Be₃He¹³⁺ as a regular tetrahedron: a two-sided bound from Temple's inequality, with the next level bounded by Sturmians

An electron moves around these fixed nuclei, with positions (x, y, z) in bohr:
  1: charge 2 at (0.256, 0, 0.18)
  2: charge 4 at (0.056, 0.2, −0.102)
  3: charge 4 at (0.056, −0.2, −0.102)
  4: charge 4 at (−0.144, 0, 0.18)
E is the ground-state energy. In atomic units, without the constant repulsion between the nuclei, H = −∇²/2 + V, where V is the sum over the nuclei of −(charge)/(distance from the nucleus). Write Δ for ∇².
A variational calculation with many Gaussians gives E ≈ −37.146 (computed). It guides the search, but the proof does not rely on it. The task is to bound E from both sides, without a basis set. Proved bounds are rounded outwards at each step, and the window comes from the printed bounds.

Let E₁ be the next level among states that are even in y, as the lowest one is. On these states (H − E)(H − E₁) ≥ 0, as no level lies between. For a trial state with mean ⟨H⟩ < E₁ and variance σ² = ⟨H²⟩ − ⟨H⟩², that gives
  ⟨H⟩ − σ²/(E₁ − ⟨H⟩) ≤ E ≤ ⟨H⟩ (Temple's inequality).
E₁ may be replaced by a proved lower bound that is still above ⟨H⟩, but not by a variational estimate, which is too high. So first bound E₁ from below.

Let T = (k² − ∇²)/2. By the Birman–Schwinger principle, H has as many levels below −k²/2 as −kT⁻¹V has eigenvalues above k. For one nucleus of charge Z, that operator's eigenvalues are Z/n, and its eigenfunctions are the Sturmians of shell n, which are hydrogen-like orbitals that all have the exponent k. Keep the shells n ≤ N on each nucleus, and raise its other eigenvalues to Z/(N + 1). In the inner product ⟨f|T|g⟩, that gives
  −kT⁻¹V ≤ C + F,
where the number C is the sum of Z/(N + 1) over the nuclei, and F is the sum of Z(1/n − 1/(N + 1)) times the projection on each shell that is kept. F has finite rank, so its eigenvalues are those of a small matrix of the Sturmians' overlaps. These are polynomials times exponentials, such as (1 + kR) exp(−kR) for two 1s Sturmians a distance R apart. If C plus F's second largest eigenvalue on these states is at most k, then E₁ ≥ −k²/2. Each step tries one more shell on each group of nuclei, up to N = 3, and keeps the best if it gains enough. Here are the smallest such k, rounded up, as shells are added, where N is listed for the groups of nuclei {1} and {2, 3, 4}:
  N | size of the matrix | C | k | F's two largest eigenvalues | −k²/2, rounded down
  1, 1 | 3 | 7.000 | 8.73 | 2.618, 1.725 | −38.2
  2, 1 | 6 | 6.667 | 8.39 | 2.848, 1.722 | −35.2
  1, 2 | 10 | 5.000 | 7.44 | 4.431, 2.435 | −27.7 (kept)
  2, 2 | 13 | 4.667 | 7.15 | 4.802, 2.475 | −25.6 (kept)
  1, 3 | 25 | 4.000 | 7.15 | 5.508, 3.143 | −25.6
  3, 2 | 19 | 4.500 | 7.07 | 4.998, 2.567 | −25.0
  2, 3 | 28 | 3.667 | 6.9 | 5.884, 3.225 | −23.9 (kept)
One more step, not shown, raises the bound by less than 5% of its distance from the computed E, so it is not kept. At k = 6.9, the condition was verified in interval arithmetic, which proves E₁ ≥ −23.9.

Terms that are alike share a coefficient, and are written as sums:
  Σ is over all the nuclei
  Σ_B is over nuclei 2, 3 and 4
  Σ_K is over the pairs (1, 2), (1, 3) and (1, 4), 0.40 apart
  Σ_L is over the pairs (2, 3), (2, 4) and (3, 4), 0.40 apart
  Σ_U is over the triple (2, 3, 4)
Inside a sum, a, b and d are the electron's distances from the first, second and third nucleus. So |∇a| = 1 and Δa = 2/a, and c = ∇a·∇b is the cosine of the angle between the directions to the two nuclei. Also r² = x² + y² + z².

Now take ψ = P, with P a combination of Slater-like functions, so that Hψ = VP − ΔP/2. The variance is the mean square of Hψ/ψ − ⟨H⟩, the deviation of the local energy. The tables of regions show where that is large, but do not steer the search. Each round scans a fixed list of functions, with exponents and constants sized from the variational calculation, skipping any that are nearly combinations of those in use. Of the candidates that do not raise ⟨H⟩ too far, it keeps the one that gives the least σ². The others shown are sampled afterwards, favouring a low σ² or ⟨H⟩ but leaving out near-ties with the one kept. These rounds are only computed, and the last state is then treated rigorously.

Using the computed E, draw an exponent at random near 0.9√(−2E), and round it. Start with equal orbitals on all the nuclei, P = Σ(exp(−7.5a)).
Then ⟨H⟩ ≈ −34.8 and σ² ≈ 400. Temple's correction is about 400/11 ≈ 36.

Round 1. The variance comes from these regions:
  region | probability | share of σ² | mean deviation there
  within 0.1 of nucleus 1 | 4% | 48% | 48
  within 0.1 of nucleus 2, 3 or 4 | 11% | 36% | 20
  in between | 84% | 16% | −5
  over 0.5 from every nucleus | 1% | under 0.5% | −0.7
Some of the candidates have these Laplacians:
  f = Σ_L(exp(−3.75a − 3.75b)), Δf = Σ_L((−7.5/a − 7.5/b + 28.125(1 + c)) exp(−3.75a − 3.75b)).
  f = exp(−7.5√(0.2 + r²)), Δf = (56.25r²/(0.2 + r²) + 7.5r²/((0.2 + r²)√(0.2 + r²)) − 22.5/√(0.2 + r²)) exp(−7.5√(0.2 + r²)).
  f = Σ_L(b exp(−7.5a) + a exp(−7.5b)), Δf = Σ_L((2/b − 15b/a + 56.25b − 15c) exp(−7.5a) + (2/a − 15a/b + 56.25a − 15c) exp(−7.5b)).
  f = Σ_B(a² exp(−7.5a)), Δf = Σ_B((6 − 45a + 56.25a²) exp(−7.5a)).
With the coefficients that minimize σ² for each of the 83 candidates, the results include:
  function | its coefficient | ⟨H⟩ | σ²
  Σ_L(exp(−3.75a − 3.75b)) | 8.9 | −37.01 | 6.33
  Σ_L(exp(−7.5b)/(0.3 + a) + exp(−7.5a)/(0.3 + b)) | 0.64 | −35.83 | 296
  exp(−7.5√(0.2 + r²)) | 39 | −36.45 | 37.5
  Σ_L(b exp(−7.5a) + a exp(−7.5b)) | 1.2 | −34.47 | 342
  Σ_B(a² exp(−7.5a)) | 18 | −33.11 | 113
Keep Σ_L(exp(−3.75a − 3.75b)). Rounded, P = Σ(exp(−7.5a)) + 9 Σ_L(exp(−3.75a − 3.75b)).
Then ⟨H⟩ ≈ −37.01 and σ² ≈ 6.3. Temple's correction is about 6.3/13 ≈ 0.48.

Round 2. The variance comes from these regions:
  region | probability | share of σ² | mean deviation there
  within 0.1 of nucleus 1 | 1% | 13% | −1
  within 0.1 of nucleus 2, 3 or 4 | 10% | 10% | 0.4
  in between | 88% | 76% | −0.1
  over 0.5 from every nucleus | 1% | 1% | 2.0
Some of the candidates have these Laplacians:
  f = Σ_K((a − b)² exp(−3.75a − 3.75b)), Δf = Σ_K((4(a − b)/a − 7.5(a − b)²/a − 4(a − b)/b − 7.5(a − b)²/b + 4(1 − c) + 28.125(1 + c)(a − b)²) exp(−3.75a − 3.75b)).
  f = Σ_K(ab exp(−10a − 10b)), Δf = Σ_K((2a/b + 2b/a − 20a(2 + c) − 20b(2 + c) + 2c + 200ab(1 + c)) exp(−10a − 10b)).
With the coefficients that minimize σ² for each of the 82 candidates, the results include:
  function | its coefficient | ⟨H⟩ | σ²
  exp(−7.5√(0.2 + r²)) | 10 | −37.033 | 5.69
  Σ_K((a − b)² exp(−3.75a − 3.75b)) | −5.3 | −37.074 | 3.45
  Σ_B(a² exp(−7.5a)) | 1.4 | −37.013 | 6.23
  Σ_K(ab exp(−10a − 10b)) | 200 | −37.107 | 2.69
Keep Σ_K(ab exp(−10a − 10b)). Rounded, P = Σ(exp(−7.5a)) + 6 Σ_L(exp(−3.75a − 3.75b)) + 200 Σ_K(ab exp(−10a − 10b)).
Then ⟨H⟩ ≈ −37.10 and σ² ≈ 2.7. Temple's correction is about 2.7/13 ≈ 0.21.

Round 3. The variance comes from these regions:
  region | probability | share of σ² | mean deviation there
  within 0.1 of nucleus 1 | 1% | 22% | 3
  within 0.1 of nucleus 2, 3 or 4 | 10% | 15% | 0.4
  in between | 88% | 61% | −0.1
  over 0.5 from every nucleus | 1% | 2% | 1.9
Some of the candidates have these Laplacians:
  f = Σ_K(exp(−1.5a − 6b)), Δf = Σ_K((−3/a − 12/b + 38.25 + 18c) exp(−1.5a − 6b)).
  f = Σ_K(exp(−10a − 10b)), Δf = Σ_K((−20/a − 20/b + 200 + 200c) exp(−10a − 10b)).
With the coefficients that minimize σ² for each of the 81 candidates, the results include:
  function | its coefficient | ⟨H⟩ | σ²
  Σ_L(b exp(−7.5a) + a exp(−7.5b)) | 0.30 | −37.107 | 2.20
  Σ_U(abd exp(−2.5a − 2.5b − 2.5d)) | no gain (meaning under about 1%)
  Σ_K(exp(−1.5a − 6b)) | 1.7 | −37.126 | 1.58
  Σ_K(exp(−10a − 10b)) | 1.4 | −37.106 | 2.58
Keep Σ_K(exp(−1.5a − 6b)). Rounded, P = Σ(exp(−7.5a)) + 7 Σ_L(exp(−3.75a − 3.75b)) + 200 Σ_K(ab exp(−10a − 10b)) + 1.7 Σ_K(exp(−1.5a − 6b)).
Then ⟨H⟩ ≈ −37.13 and σ² ≈ 1.6. Temple's correction is about 1.6/13 ≈ 0.12.

Round 4. The variance comes from these regions:
  region | probability | share of σ² | mean deviation there
  within 0.1 of nucleus 1 | 1% | 20% | within ±0.5
  within 0.1 of nucleus 2, 3 or 4 | 10% | 33% | 1.8
  in between | 88% | 44% | −0.2
  over 0.5 from every nucleus | 1% | 3% | 1.9
Some of the candidates have these Laplacians:
  f = exp(−10√(0.2 + r²)), Δf = (100r²/(0.2 + r²) + 10r²/((0.2 + r²)√(0.2 + r²)) − 30/√(0.2 + r²)) exp(−10√(0.2 + r²)).
  f = exp(−7.5√(0.05 + r²)), Δf = (56.25r²/(0.05 + r²) + 7.5r²/((0.05 + r²)√(0.05 + r²)) − 22.5/√(0.05 + r²)) exp(−7.5√(0.05 + r²)).
With the coefficients that minimize σ² for each of the 80 candidates, the results include:
  function | its coefficient | ⟨H⟩ | σ²
  exp(−10√(0.2 + r²)) | 100 | −37.1425 | 0.286
  Σ_L(exp(−7.5b)/(0.3 + a) + exp(−7.5a)/(0.3 + b)) | −0.25 | −37.1362 | 0.687
  Σ_L(exp(−7.5b)/(1 + a) + exp(−7.5a)/(1 + b)) | −0.57 | −37.1375 | 0.785
  exp(−7.5√(0.05 + r²)) | 4.8 | −37.1363 | 0.810
Keep exp(−10√(0.2 + r²)). Rounded, P = Σ(exp(−7.5a)) + 5 Σ_L(exp(−3.75a − 3.75b)) + 120 Σ_K(ab exp(−10a − 10b)) + 3.6 Σ_K(exp(−1.5a − 6b)) + 105 exp(−10√(0.2 + r²)).
Then ⟨H⟩ ≈ −37.143 and σ² ≈ 0.29. Temple's correction is about 0.29/13 ≈ 0.022.

Round 5. The variance comes from these regions:
  region | probability | share of σ² | mean deviation there
  within 0.1 of nucleus 1 | 1% | 26% | 0.3
  within 0.1 of nucleus 2, 3 or 4 | 10% | 16% | −0.1
  in between | 88% | 52% | within ±0.005
  over 0.5 from every nucleus | 1% | 6% | 1.1
Some of the candidates have these Laplacians:
  f = Σ_K((a² − b²) exp(−10a)), Δf = Σ_K((−60a + 20b²/a + 100a² − 100b² + 40bc) exp(−10a)).
  f = Σ_L((a² − b²) exp(−10a) + (b² − a²) exp(−10b)), Δf = Σ_L((−60a + 20b²/a + 100a² − 100b² + 40bc) exp(−10a) + (20a²/b − 60b − 100a² + 40ac + 100b²) exp(−10b)).
  f = Σ_B(a exp(−20a)), Δf = Σ_B((2/a − 80 + 400a) exp(−20a)).
  f = Σ_B(a³ exp(−7.5a)), Δf = Σ_B((12a − 60a² + 56.25a³) exp(−7.5a)).
  f = Σ_K((a − b) exp(−7.5a)), Δf = Σ_K((2/a − 2/b − 30 + 15b/a + 56.25a − 56.25b + 15c) exp(−7.5a)).
  f = Σ_B(exp(−7.5a)/(0.3 + a)), Δf = Σ_B((−15/(a(0.3 + a)) + 56.25/(0.3 + a) − 2/(a(0.3 + a)²) + 15/(0.3 + a)² + 2/(0.3 + a)³) exp(−7.5a)).
With the coefficients that minimize σ² for each of the 79 candidates, the results include:
  function | its coefficient | ⟨H⟩ | σ²
  Σ_K((a² − b²) exp(−10a)) | 0.38 | −37.1420 | 0.228
  Σ_L((a² − b²) exp(−10a) + (b² − a²) exp(−10b)) | no gain
  Σ_B(a exp(−20a)) | 0.34 | −37.1426 | 0.276
  Σ_B(a² exp(−7.5a)) | −0.87 | −37.1433 | 0.266
  Σ_B(a³ exp(−7.5a)) | −1.4 | −37.1434 | 0.266
  Σ_K((a − b) exp(−7.5a)) | 0.13 | −37.1422 | 0.261
  Σ_B(exp(−7.5a)/(0.3 + a)) | no gain
Keep Σ_K((a² − b²) exp(−10a)). Rounded, P = Σ(exp(−7.5a)) + 4 Σ_L(exp(−3.75a − 3.75b)) + 90 Σ_K(ab exp(−10a − 10b)) + 2.4 Σ_K(exp(−1.5a − 6b)) + 90 exp(−10√(0.2 + r²)) + 0.4 Σ_K((a² − b²) exp(−10a)).
Then ⟨H⟩ ≈ −37.142 and σ² ≈ 0.23. Temple's correction is about 0.23/13 ≈ 0.018.

Round 6. The variance comes from these regions:
  region | probability | share of σ² | mean deviation there
  within 0.1 of nucleus 1 | 1% | 17% | −0.1
  within 0.1 of nucleus 2, 3 or 4 | 10% | 18% | −0.2
  in between | 88% | 59% | 0.01
  over 0.5 from every nucleus | 1% | 6% | 1.0
Some of the candidates have these Laplacians:
  f = Σ_L(exp(−3.75a − 3.75b)/(a + b)), Δf = Σ_L((−7.5/(a(a + b)) − 7.5/(b(a + b)) + 28.125(1 + c)/(a + b) − 2/(a(a + b)²) − 2/(b(a + b)²) + 15(1 + c)/(a + b)² + 4(1 + c)/(a + b)³) exp(−3.75a − 3.75b)).
  f = Σ_K(ab exp(−3.75a − 3.75b)), Δf = Σ_K((2a/b + 2b/a − 7.5a(2 + c) − 7.5b(2 + c) + 2c + 28.125ab(1 + c)) exp(−3.75a − 3.75b)).
  f = Σ_B(exp(−20a)), Δf = Σ_B((400 − 40/a) exp(−20a)).
  f = Σ_L((a² − b²) exp(−20a) + (b² − a²) exp(−20b)), Δf = Σ_L((−120a + 40b²/a + 400a² − 400b² + 80bc) exp(−20a) + (40a²/b − 120b − 400a² + 80ac + 400b²) exp(−20b)).
  f = Σ_K(a² exp(−7.5b)), Δf = Σ_K((6 − 15a²/b + 56.25a² − 30ac) exp(−7.5b)).
  f = Σ_L((a + b) exp(−3.75a − 3.75b)), Δf = Σ_L((2/a − 7.5(a + b)/a + 2/b − 7.5(a + b)/b − 15(1 + c) + 28.125(1 + c)(a + b)) exp(−3.75a − 3.75b)).
With the coefficients that minimize σ² for each of the 77 candidates, the results include:
  function | its coefficient | ⟨H⟩ | σ²
  Σ_L(exp(−3.75a − 3.75b)/(a + b)) | −0.034 | −37.1416 | 0.225
  Σ_K(ab exp(−3.75a − 3.75b)) | no gain
  Σ_B(exp(−20a)) | −0.050 | −37.1418 | 0.167
  Σ_L((a² − b²) exp(−20a) + (b² − a²) exp(−20b)) | 0.16 | −37.1420 | 0.162
  Σ_K(a² exp(−7.5b)) | −0.18 | −37.1429 | 0.220
  Σ_L((a + b) exp(−3.75a − 3.75b)) | no gain
Keep Σ_L((a² − b²) exp(−20a) + (b² − a²) exp(−20b)). Rounded, P = Σ(exp(−7.5a)) + 3.3 Σ_L(exp(−3.75a − 3.75b)) + 70 Σ_K(ab exp(−10a − 10b)) + 2 Σ_K(exp(−1.5a − 6b)) + 79 exp(−10√(0.2 + r²)) + 0.56 Σ_K((a² − b²) exp(−10a)) + 0.16 Σ_L((a² − b²) exp(−20a) + (b² − a²) exp(−20b)).
Then ⟨H⟩ ≈ −37.142 and σ² ≈ 0.17. Temple's correction is about 0.17/13 ≈ 0.013.

Round 7. The variance comes from these regions:
  region | probability | share of σ² | mean deviation there
  within 0.1 of nucleus 1 | 1% | 11% | 0.6
  within 0.1 of nucleus 2, 3 or 4 | 10% | 11% | −0.07
  in between | 88% | 69% | −0.01
  over 0.5 from every nucleus | 1% | 9% | 1.0
With the coefficients that minimize σ² for each of the 76 candidates, the results include:
  function | its coefficient | ⟨H⟩ | σ²
  exp(−7.5√(0.05 + r²)) | no gain
  Σ_B(a³ exp(−7.5a)) | −1.0 | −37.1430 | 0.139
  Σ_K((a − b)² exp(−3.75a − 3.75b)) | −3.0 | −37.1423 | 0.117
  Σ_B(a² exp(−7.5a)) | −0.64 | −37.1431 | 0.140
  Σ_K(a² exp(−7.5b)) | −0.19 | −37.1433 | 0.150
Keep Σ_K((a − b)² exp(−3.75a − 3.75b)). Rounded, P = Σ(exp(−7.5a)) + 2.2 Σ_L(exp(−3.75a − 3.75b)) + 40 Σ_K(ab exp(−10a − 10b)) + 0.83 Σ_K(exp(−1.5a − 6b)) + 47 exp(−10√(0.2 + r²)) + 0.28 Σ_K((a² − b²) exp(−10a)) + 0.17 Σ_L((a² − b²) exp(−20a) + (b² − a²) exp(−20b)) − 3 Σ_K((a − b)² exp(−3.75a − 3.75b)).
Then ⟨H⟩ ≈ −37.1425 and σ² ≈ 0.12. Temple's correction is about 0.12/13 ≈ 0.0092.
One more round still finds a gain, but only seven rounds were planned, so stop here.

For the last state kept, integration with interval arithmetic on boxes, with separate bounds at the nuclei and far away, gives −37.14320 ≤ ⟨H⟩ ≤ −37.14173 and σ² ≤ 0.120. Temple's correction is at most 0.120/13.2 ≤ 0.00910, which proves −37.15230 ≤ E ≤ −37.14173, a window of 0.011.